Lowest level of an octomino with free, repulsive and attractive walls

· · A ·
B C D ·
E F G H

In the union of these 8 unit squares, a particle has the energy ∫|∇ψ|² + ∮αψ², so that ∂ψ/∂n + αψ = 0 on the boundary. Here α = −1 along the bottom of EFGH; α = 2 along the left of BE, the right of AD and the top of H; and α = 0 (free, or Neumann) on every other wall. Bound the lowest eigenvalue λ, in the continuum, and decide its sign. Then bound the probabilities of some well-occupied squares.

Bounds, including those on probabilities, are rounded outwards (lower ones down, upper ones up). Gaps and the probabilities' ranges come from the printed numbers.

A constant ψ gives λ ≤ (2×5 − 1×4)/8 = 3/4. Along a straight run of squares, the energy per unit probability is at least the lowest level of an interval with the same length and end coefficients.

direction | runs | length | α at the ends | level ≥
along x | A | 1 | 0, 2 | 1.1596
along x | BCD | 3 | 2, 2 | 0.6319
along x | EFGH | 4 | 0, 2 | 0.1221
along y | ADG | 3 | −1, 0 | −1.0097
along y | BE, CF | 2 | −1, 0 | −1.0665
along y | H | 1 | −1, 2 | −0.7590

No square's two runs are cheaper than E's, so slicing gives λ ≥ −0.9444.

From above, try a piecewise bilinear ψ with these corner values:

 ·  ·  1  1  ·
 1  3  3  1  ·
 2  5  6  5  6
 5 13 18 20 20

Summed over A to H, ∫|∇ψ|² = (16 + 52 + 40 + 88 + 388 + 670 + 1104 + 1264)/6 = 1811/3 and ∫ψ² = (88 + 298 + 670 + 550 + 1594 + 4300 + 5952 + 6484)/36 = 4984/9. The integral of ψ² is 1090 where α = −1 and 57 where α = 2. So λ ≤ −3351/4984 ≤ −0.6723.

Hersch's method gives each shared edge its own number p, and adds p∫ψ² over that edge to the energy on one side and −p∫ψ² on the other, which changes nothing in total. Each square then separates into intervals with these Robin coefficients at their ends (α at walls), and λ is at least the lowest square's level. The table gives each interval's two coefficients and its ground state, with rounded constants and coordinates measured within the square, and adds up the exact levels, each rounded down.

square | x ends: ground state | y ends: ground state | level ≥
A | (0, 2): cos(1.08x) | (−1.223, 0): cosh(1.39(1−y)) | 1.1596 − 1.9214 = −0.7618
B | (2, −0.492): sin(0.588x + 0.29) | (−0.824, 0): cosh(1.05(1−y)) | 0.3459 − 1.1080 = −0.7621
C | (0.492, 0.081): cos(0.715x − 0.60) | (−0.915, 0): cosh(1.13(1−y)) | 0.5116 − 1.2742 = −0.7626
D | (−0.081, 2): sin(1.02(1−x) + 0.47) | (−1.334, 1.223): cosh(1.34(1−y) + 1.5) | 1.0402 − 1.8024 = −0.7622
E | (2, −0.518): sin(0.545x + 0.27) | (−1, 0.824): cosh(1.03(1−y) + 1.1) | 0.2965 − 1.0581 = −0.7616
F | (0.518, −0.145): cos(0.514x − 0.79) | (−1, 0.915): cosh(1.01(1−y) + 1.5) | 0.2644 − 1.0273 = −0.7629
G | (0.145, 0.004): cos(0.377x − 0.37) | (−1, 1.334): sinh(0.951(1−y) + 0.89) | 0.1424 − 0.9049 = −0.7625
H | (−0.004, 0): cosh(0.0633(1−x)) | (−1, 2): sinh(0.871(1−y) + 0.47) | −0.0041 − 0.7590 = −0.7631

Hence λ ≥ −0.7631, set by H. Subdividing tightens this. Each row below uses the optimal p on its grid for the lower bound, and Rayleigh–Ritz with piecewise biquadratic functions for the upper one. The best trial state's kinetic energy is 1.25. Graded parts grow as 1:3:5:… from both ends.

parts per side | numbers p | functions | lower | upper | gap/kinetic energy | time
1 | 9 | 47 | −0.7627 | −0.7509 | 0.94% | 9 ms
2 equal | 50 | 157 | −0.7570 | −0.7531 | 0.31% | 30 ms
4 graded | 228 | 569 | −0.7548 | −0.7536 | 0.096% | 40 ms
8 graded | 968 | 2161 | −0.75403 | −0.75373 | 0.024% | 0.1 s
16 graded | 3984 | 8417 | −0.753821 | −0.753747 | 0.0059% | 0.5 s

The attraction pulls λ below zero, which the bilinear trial state is the first to prove.

Add a potential ±v where the ground state has probability P. As a trial state it gives λ(±v) ≤ λ ± vP, so with λ ≤ −0.753747, Hersch's lower bounds on λ(+v) and λ(−v) confine P.

place | v | λ(+v) ≥ | λ(−v) ≥ | proved range of P | best trial state
H | 0.02 | −0.747698 | −0.760175 | 30.2% to 32.2% | 31.2%
G | 0.05 | −0.738773 | −0.769184 | 29.9% to 30.9% | 30.4%
F | 0.05 | −0.742867 | −0.765197 | 21.7% to 22.9% | 22.3%
E | 0.05 | −0.749989 | −0.757914 | 7.5% to 8.4% | 7.9%